A spin-1 Coulomb problem with Rashba coupling, in a Zeeman field

In effective atomic units, H = ½p² + (S_xp_y − S_yp_x) − 0.1S_z − 1/r, with spin-1 matrices S. Enclose E, the lowest level with J_z = L_z + S_z = 1, in the 2D continuum.

Bounds, including intermediate ones, are rounded outwards (lower ones down, upper ones up), and each ε up to which W ≥ 0 is proved is rounded down. Gaps and percentages come from the printed numbers.

Without the attraction, H₀ has the lowest band ½p² − √(p_y² + p_x² + 0.1²). At its minimum the spin makes an angle with the field whose cosine is 0.1, and the energy is E₀ = −1²/2 − 0.1²/2 = −0.505.

Absorbing the coupling into a matrix gauge field costs at most (1 + 1)/2, so the diamagnetic inequality gives E ≥ −2 − 1 − 0.1 = −3.1. Giving 0.33p² to the attraction puts its lowest level in this sector, n = 1/2, at −2/0.66. Then the band of H₀ − 0.33p² starts at −1²/0.68 − 0.34·0.1²/2 ≥ −1.473. Together, E ≥ −4.504. From above, the trial function e^(−λr) with n, m, spin = 1/2, 0, +1 has ⟨H⟩ = 0.5λ² − 2λ − 0.1, and λ = 2 gives E ≤ −2.1.

To prove E ≥ ε, show that H − ε has no negative eigenvalue. For a share t of the kinetic energy, write H − ε = [t(p² + λ²)/2 − 1/r] + W. The bracket is diagonal in the Sturmians, which are Coulomb functions with the common exponent λ and ⟨1/r⟩ = 1. Its entries are tλn − 1, with n = radial nodes + |m| + ½, so only the first few are negative. If W ≥ 0, then W ≥ WP(PWP)⁻¹PW for any projector P (Aronszajn), and with P on a few Sturmians that leaves a finite matrix. For one function φ, with w = ⟨s, Wφ⟩ on each Sturmian s, the determinant changes sign, so that one negative eigenvalue is lifted, if ⟨φ, Wφ⟩ + Σw²/(tλn − 1) < 0. Sturmians left out of a table have w = 0.

Take t = 0.54, λ = 2.5 and ε = −2.81. Then the band of H₀ − 0.27p² starts at −1²/0.92 − 0.46·0.1²/2 ≥ −1.08926. That is at least ε + tλ²/2 = −1.1225, so W ≥ 0. For the single Sturmian φ with n, m, spin = 1/2, 0, +1,
  Wφ = [0.575/r − 0.315 + (S_xp_y − S_yp_x) − 0.1S_z]φ.
The table has each operator's element between s and φ at λ = 1. By scaling, w is their sum with the weights −0.315/2.5 = −0.126, 1 and −0.1/2.5 = −0.04, plus 0.575 for s = φ.
s (n, m, spin) | overlap | S_xp_y − S_yp_x | S_z | w | tλn − 1 | w²/(tλn − 1)
1/2, 0, +1 | 1/2 | 0 | 1/2 | 0.4920 | −0.325 | −0.7448
3/2, 0, +1 | −1/2 | 0 | −1/2 | 0.08300 | 1.025 | 0.006721
3/2, 1, 0 | 0 | 1/2 | 0 | 0.5000 | 1.025 | 0.2439
The last column and ⟨φ, Wφ⟩ = 0.4920 add up to −0.0022 < 0. That lifts the bracket's only negative entry, so E ≥ −2.81.

A mixture φ = Σ c·s does better, at t = 0.51, λ = 2.5 and ε = −2.64. Then the band of H₀ − 0.255p² starts at −1²/0.98 − 0.49·0.1²/2 ≥ −1.02286. That covers ε + tλ²/2 = −1.04625. With ⟨X⟩ for ⟨s, Xφ⟩ at λ = 2.5,
  w = ⟨s, Wφ⟩ = 1.225·n·c − 0.485⟨1⟩ + ⟨S_xp_y − S_yp_x⟩ − 0.1⟨S_z⟩.
s (n, m, spin) | c | ⟨1⟩ | ⟨S_xp_y − S_yp_x⟩ | ⟨S_z⟩ | w | tλn − 1 | w²/(tλn − 1)
1/2, 0, +1 | 20 | 4.200 | −1.500 | 4.200 | 8.293 | −0.3625 | −189.7
3/2, 0, +1 | −1 | −4.600 | 0 | −4.600 | 0.8535 | 0.9125 | 0.80
3/2, 1, 0 | −3 | −1.800 | 10.00 | 0 | 5.361 | 0.9125 | 31.50
5/2, 0, +1 | 0 | 0.4000 | 1.500 | 0.4000 | 1.266 | 2.1875 | 0.73
5/2, 1, 0 | 0 | 1.039 | −0.8660 | 0 | −1.370 | 2.1875 | 0.86
5/2, 2, −1 | 0 | 0 | −3.674 | 0 | −3.674 | 2.1875 | 6.171
Here Σ cw = 148.9 and the last column sums to −149.6. Their total is negative, so E ≥ −2.64.

Now P takes all Sturmians with n ≤ N. The upper bound is Rayleigh–Ritz's in the same shells, with its own λ, and both are checked in interval arithmetic.
N | functions | λ | t | lower | upper | gap/binding | seconds, given λ
1/2 | 1 | 2.4 | 0.56 | −2.82 | −2.10 | 0.34 | 0.009
3/2 | 3 | 2.3 | 0.56 | −2.631 | −2.541 | 0.043 | 0.009
5/2 | 6 | 2.3 | 0.559 | −2.61688 | −2.6136 | 0.0016 | 0.01
9/2 | 12 | 2.3 | 0.559 | −2.6161290 | −2.616115 | 6.6e-6 | 0.01
13/2 | 18 | 2.3 | 0.55 | −2.616126141 | −2.616126087 | 2.6e-8 | 0.009
λ and t are only roughly tuned in each row, so a row can do worse than an earlier bound. The binding energy obeys 2.111126087 ≤ E₀ − E ≤ 2.111126141, and relative gaps use its lower end. The earlier lower bounds fall short of the best upper one by 23% (diamagnetic inequality), 89% (shared kinetic energy), 9.2% (one-function projection) and 1.1% (mixture).

Perturbation theory from −2 adds −0.1 at first order, and −0.5 (|m| = 1) at second order. Its total, −2.6000, is above the best upper bound by 0.76% of the binding energy.

At N = 5/2 and λ = 2.3, a small t leaves more Sturmians with tλn < 1, and a large t makes W ≥ 0 fail sooner:
t | 1/(tλ) | W ≥ 0 is proved up to ε = | lower
0.06 | 7.25 | −0.696 | none found
0.1 | 4.35 | −0.825 | none found
0.3 | 1.45 | −1.512 | −2.6235
0.559 | 0.778 | −2.615 | −2.61688
0.77 | 0.565 | −4.212 | −4.22

The best Ritz function's moments (uncertified), with the first trial's in brackets, are ⟨1/r⟩ ≈ 3.98 (4.00), ⟨r⟩ ≈ 0.502 (0.500), ⟨S_xp_y − S_yp_x⟩ ≈ −1.08 (0) and ⟨S_z⟩ ≈ 0.821 (1.00). The weights of abs(m) = 0, 1 and 2 are 0.8367, 0.1471 and 0.0162.

Other levels, bounded the same way:
sector | level | lower | upper | level − E ≥ | ≤
J_z = 0 | 1 | −2.8834 | −2.8833 | −0.2673 | −0.2671
J_z = 2 | 1 | −0.9973 | −0.9972 | 1.6188 | 1.6190
J_z = −1 | 1 | −2.4551 | −2.4550 | 0.1610 | 0.1612

Varying a factor on the coupling:
factor | E₀ | binding at least | at most
0.3 | −0.1 | 2.0437 | 2.0438
0.7 | −0.2552 | 2.0902 | 2.0903
1 | −0.505 | 2.1111 | 2.1112
1.4 | −0.9826 | 2.1661 | 2.1662